Ising model on the stuffed kagome lattice: how to share the energy among clusters

The infinite stuffed kagome lattice consists of the integer points (x, y), of type A where x and y are both even and B elsewhere, with metric R² = x² + xy + y². Each site has a spin σ = ±1, and H = Σ J σᵢσⱼ − Σ h σᵢ, counting each pair once, with couplings labelled by symmetry class.

class | R² | example | pairs per site
1 | 1 | (0,0) to (1,0), A–B | 3/2
1′ | 1 | (1,0) to (0,1), B–B | 3/2
2 | 3 | (0,0) to (1,1), A–B | 3/2

Bound the ground-state energy per site, E₀, for (J₁, J₁′, J₂, h) = (4, 4, −1, 8), (4, 4, 1, 8) and (6, 5, 2, 3).

With spatial averages M = ⟨σ⟩ and C = ⟨σᵢσⱼ⟩, the energy per site is E = (3/2)J₁C₁ + (3/2)J₁′C₁′ + (3/2)J₂C₂ − (1/4)hM_A − (3/4)hM_B. If a cluster's energy ε averages to E over its symmetry images, then E₀ ≥ min ε. Equal shares divide each coefficient by the number of such terms in the cluster. Optimized shares, from a linear program, move weight between terms that are congruent under the lattice's symmetries. Consistent marginals also allow differences of congruent products that are not in H, which average to zero too. Every bound is checked exactly on all states. The clusters need not be nested, and a site's letter also stands for its value.

sites | cluster | terms in M_A, M_B, C₁, C₁′, C₂ | states up to symmetry
6 | a (0,0), b (1,0), c (2,0), d (0,1), e (1,1), f (0,2) | 3, 3, 6, 3, 3 | 20
7 | a (1,0), b (2,0), c (0,1), d (1,1), e (2,1), f (0,2), g (1,2) | 2, 5, 6, 6, 4 | 48
9 | a (0,0), b (1,0), c (2,0), d (0,1), e (1,1), f (2,1), g (0,2), k (1,2), l (2,2) | 4, 5, 10, 6, 6 | 168
12 | a (1,−1), b (2,−1), c (0,0), d (1,0), e (2,0), f (−1,1), g (0,1), k (1,1), l (2,1), m (−1,2), o (0,2), p (1,2) | 3, 9, 12, 12, 9 | 752

The 6-site cluster can be checked by hand. The table below lists its states up to symmetry, with their sums of the terms in M_A, M_B, C₁, C₁′, C₂, and their energies.
For (4, 4, −1, 8), equal shares for (M_A, M_B, C₁, C₁′, C₂) are (−2/3, −2, 1, 2, −1/2), which gives ε₁ ≥ −49/6.
For (4, 4, 1, 8), equal shares are (−2/3, −2, 1, 2, 1/2), which gives ε₂ ≥ −11/2.
For (6, 5, 2, 3), equal shares are (−1/4, −3/4, 3/2, 5/2, 1), which gives ε₃ ≥ −13/2.

abcdef | sums of its terms | 6ε₁ | 6ε₂ | 4ε₃
++++++ | 3, 3, 6, 3, 3 | 15 | 33 | 66
+++++− | 1, 3, 2, 3, 1 | 5 | 11 | 36
++++−+ | 3, 1, 2, −1, 1 | −27 | −21 | 0
++++−− | 1, 1, 2, −1, −1 | −13 | −19 | −6
+++−−+ | 3, −1, −2, −1, −1 | −21 | −27 | −26
+++−−− | 1, −1, 2, −1, −3 | 17 | −1 | −8
++−++− | −1, 3, −2, 3, −1 | −5 | −11 | 6
++−+−− | −1, 1, 2, −1, −3 | 1 | −17 | −12
++−−++ | 1, 1, −2, −1, 3 | −49 | −31 | −14
++−−+− | −1, 1, −2, −1, 1 | −35 | −29 | −20
++−−−+ | 1, −1, −2, −1, 1 | −19 | −13 | −16
++−−−− | −1, −1, 2, −1, −1 | 19 | 13 | 2
+−+−−+ | 3, −3, −6, 3, −3 | 33 | 15 | −12
+−+−−− | 1, −3, −2, 3, −1 | 59 | 53 | 22
+−−−+− | −1, −1, −2, −1, 3 | −17 | 1 | −6
+−−−−− | −1, −3, 2, 3, 1 | 85 | 91 | 56
−+−++− | −3, 3, −6, 3, −3 | −15 | −33 | −24
−+−+−− | −3, 1, −2, −1, −1 | −21 | −27 | −26
−+−−−− | −3, −1, 2, −1, 1 | 21 | 27 | 12
−−−−−− | −3, −3, 6, 3, 3 | 111 | 129 | 90

For (4, 4, −1, 8), take σ = −1 only where x − y ≡ 0 mod 3 (12-site √3×√3 cell). Its moments (M_A, M_B, C₁, C₁′, C₂) are (1/3, 1/3, −1/3, −1/3, 1), so E₀ ≤ −49/6. The table gives a lowest state of each cluster under equal shares, and its lower bounds. Gaps, in brackets, are relative to the ordering energy (a uniformly random configuration’s energy minus this one’s), 49/6. Consistent marginals gain nothing over optimized shares on these clusters. An entry “same” repeats the bound to its left.

sites | lowest state | equal | optimized
6 | ++−−++ | −49/6 | same
7 | +−−+++− | −87/10 (6.5%) | −49/6
9 | −+++−+++− | −83/10 (1.6%) | −49/6
12 | +++−+−++−+−+ | −49/6 | same

So E₀ = −49/6. On 7 sites equal shares pick +−−+++−, which, averaged over the cluster's symmetries, gives ⟨ad⟩ = 0 but ⟨ac⟩ = −1, although these are congruent.

For (4, 4, 1, 8), take σ = −1 on type A and σ = +1 on type B. Its moments are (−1, 1, −1, 1, −1), so E₀ ≤ −11/2. Gaps, in brackets, are relative to the ordering energy, 11/2. Consistent marginals gain nothing over optimized shares on these clusters.

sites | lowest state | equal | optimized
6 | −+−++− | −11/2 | same
7 | +−+−+−+ | −71/10 (29%) | −11/2
9 | −+−+−+−+− | −77/10 (40%) | −11/2
12 | ++−+−++−++−+ | −35/6 (6.1%) | −11/2

So E₀ = −11/2. On 7 sites equal shares pick +−+−+−+, which gives ⟨bd⟩ = 1 but ⟨ab⟩ = −1.

For (6, 5, 2, 3), take σ = −1 only where x + y ≡ 1 mod 2 (4-site cell). Its moments are (1, −1/3, −1/3, −1/3, −1/3), so E₀ ≤ −13/2. Gaps, in brackets, are relative to the ordering energy, 13/2. Consistent marginals gain nothing over optimized shares on these clusters.

sites | lowest state | equal | optimized
6 | +++−−+ | −13/2 | same
7 | +−+−+−+ | −91/10 (40%) | −13/2
9 | −+−+−+−+− | −19/2 (46%) | −13/2
12 | ++−+−++−++−+ | −41/6 (5.1%) | −13/2

So E₀ = −13/2.

The linear programs for the two largest clusters took 0.08 s on 9 sites and 0.3 s on 12 sites.